Is there a bond in the 4fπu state of an electron and the charges 1.2 and 1.2?

An electron in ℝ³ has H = −½Δ − 1.2/r_A − 1.2/r_B in atomic units, with A and B fixed R apart. In ξ = (r_A+r_B)/R and η = (r_B−r_A)/R, the level that becomes 4f in the united atom, 4fπu, has axial angular momentum m = 1, no node in ξ and 2 nodes in η. With its energy E(R), does W = E + 1.44/R have a well, or dip under its limit at infinite R?

Bounds are rounded outwards (lower ones down, upper ones up), with the well's depth rounded down and distances after "good to" up. The percentage comes from the printed numbers.

At large R, 4fπu becomes the symmetric pair of n = 3 parabolic states with n₁ = 0, n₂ = 1, at −2/25. There W ≈ −2/25 + 6/(25R) − 9/(2R²) + 15/(2R³) (uncertified), which repels at long range through the charges 1.2 and 0.2 of the fragments.

With E = −2p²/R², 2r_Ar_B(H−E) is the sum of X = −∂(ξ²−1)∂ + 1/(ξ²−1) + p²(ξ²−1) − 2.4Rξ on ξ > 1 and Y = −∂(1−η²)∂ + 1/(1−η²) + p²(1−η²) on |η| < 1. X's lowest eigenvalue α and Y's third β grow with p and cancel at the level, so 4fπu lies above a trial energy exactly when α + β > 0 there. On Laguerre and Legendre series, X and Y are diagonal plus a sum of squares. Dropping the squares beyond a cut gives exact floors under α and β, and zeroing the coefficients beyond it gives ceilings.
An uncertified scan of the curve suggests three distances, and their energies the trial value W = −0.0876, where p² = 0.72R + 0.0438R²:
R = 16, p² ≈ 22.733: α ≥ −26.09 and β ≥ 26.10, so α + β ≥ 0.01.
R = 18, p² ≈ 27.151: α ≤ −29.36 and β ≤ 29.34, so α + β ≤ −0.02.
R = 20, p² ≈ 31.920: α ≥ −32.62 and β ≥ 32.85, so α + β ≥ 0.23.
So W is under −0.0876 at 18 but above it at 16 and 20, and has a minimum between. Shorter cuts at N Laguerre and L Legendre terms of the right parity show how many that takes:
N | L | W(16) ≥ | W(18) ≤ | W(20) ≥ | well? | time
2 | 3 | −0.09441 | −0.08718 | −0.09936 | undecided | 4 ms
2 | 4 | −0.08809 | −0.08766 | −0.08739 | undecided | 4 ms
3 | 5 | −0.08753 | −0.08774 | −0.08667 | yes | 4 ms

Closer triples narrow it. W(17.2) is at least 7.4×10⁻⁶ under W(17) and 9.7×10⁻⁶ under W(17.4). W(17.18) is at least 1.2×10⁻⁷ under W(17.16) and 5.1×10⁻⁸ under W(17.2). So a minimum lies within 0.02 of 17.18, where W ≤ −0.08787.

Here are more enclosures along 4fπu. The kinetic energy T, and W's slope, which the virial theorem gives as −(W+T)/R from unrounded values, are uncertified.
R | E | W + 2/25 | T | slope
10 | [−0.2023, −0.2022] | [0.0217, 0.0218] | 0.183 | −0.012
14 | [−0.18741, −0.18740] | [−0.00456, −0.00454] | 0.120 | −0.0025
17.2 | [−0.17160, −0.17159] | [−0.00788, −0.00786] | 0.0878 | 7×10⁻⁶
21 | [−0.15446, −0.15445] | [−0.00589, −0.00587] | 0.0687 | 0.00082
27 | [−0.13431, −0.13430] | [−0.00098, −0.00096] | 0.0622 | 0.00069
44.7 | [−0.1092, −0.1091] | [0.0030, 0.0032] | 0.0770 | −2×10⁻⁸

To cover the gaps between these points, note that the product RE falls as R grows, with slope −T. So a floor under E at R keeps W ≥ −0.095 inwards as far as (RE + 1.44)/(−0.095):
E(44.7) ≥ −0.11 gives RW ≥ −3.477, good to 36.6.
E(36.6) ≥ −0.117 gives RW ≥ −2.8422, good to 30.
E(30) ≥ −0.128 gives RW ≥ −2.4, good to 25.3.
E(25.3) ≥ −0.14 gives RW ≥ −2.102, good to 22.2.
E(22.2) ≥ −0.15 gives RW ≥ −1.89, good to 19.9.
E(19.9) ≥ −0.1591 gives RW ≥ −1.72609, good to 18.2.
E(18.2) ≥ −0.1668 gives RW ≥ −1.59576, good to 16.8.
E(16.8) ≥ −0.1736 gives RW ≥ −1.47648, good to 15.6.
E(15.6) ≥ −0.1796 gives RW ≥ −1.36176, good to 14.4.
E(14.4) ≥ −0.1855 gives RW ≥ −1.2312, good to 13.
E(13) ≥ −0.193 gives RW ≥ −1.069, good to 11.3.
E(11.3) ≥ −0.199 gives RW ≥ −0.8087, good to 8.6.
E(8.6) ≥ −0.204 gives RW ≥ −0.3144, good to 3.4.
E(3.4) ≥ −0.188 gives RW ≥ 0.8008, good to 0.
That is 14 steps. W ≥ −0.089 takes 35 steps (0.1 s). W ≥ −0.0881 takes 77 steps (0.3 s).

So the least W for R ≤ 44.7 is in [−0.0881, −0.08787], a gap of 2.9% of the depth 0.00787 that comes next. 4fπu is bound by at least 0.00787 hartree (0.21 eV) against −2/25, behind a barrier that rises at least 0.0030 above that limit, as W(44.7) ≥ −0.07698. Multiplying both charges by t, at R/t, multiplies E by t² and the repulsion by t³, so it stays bound for t < 1 + 0.00787×17.18/1.44, which is at least 1.093.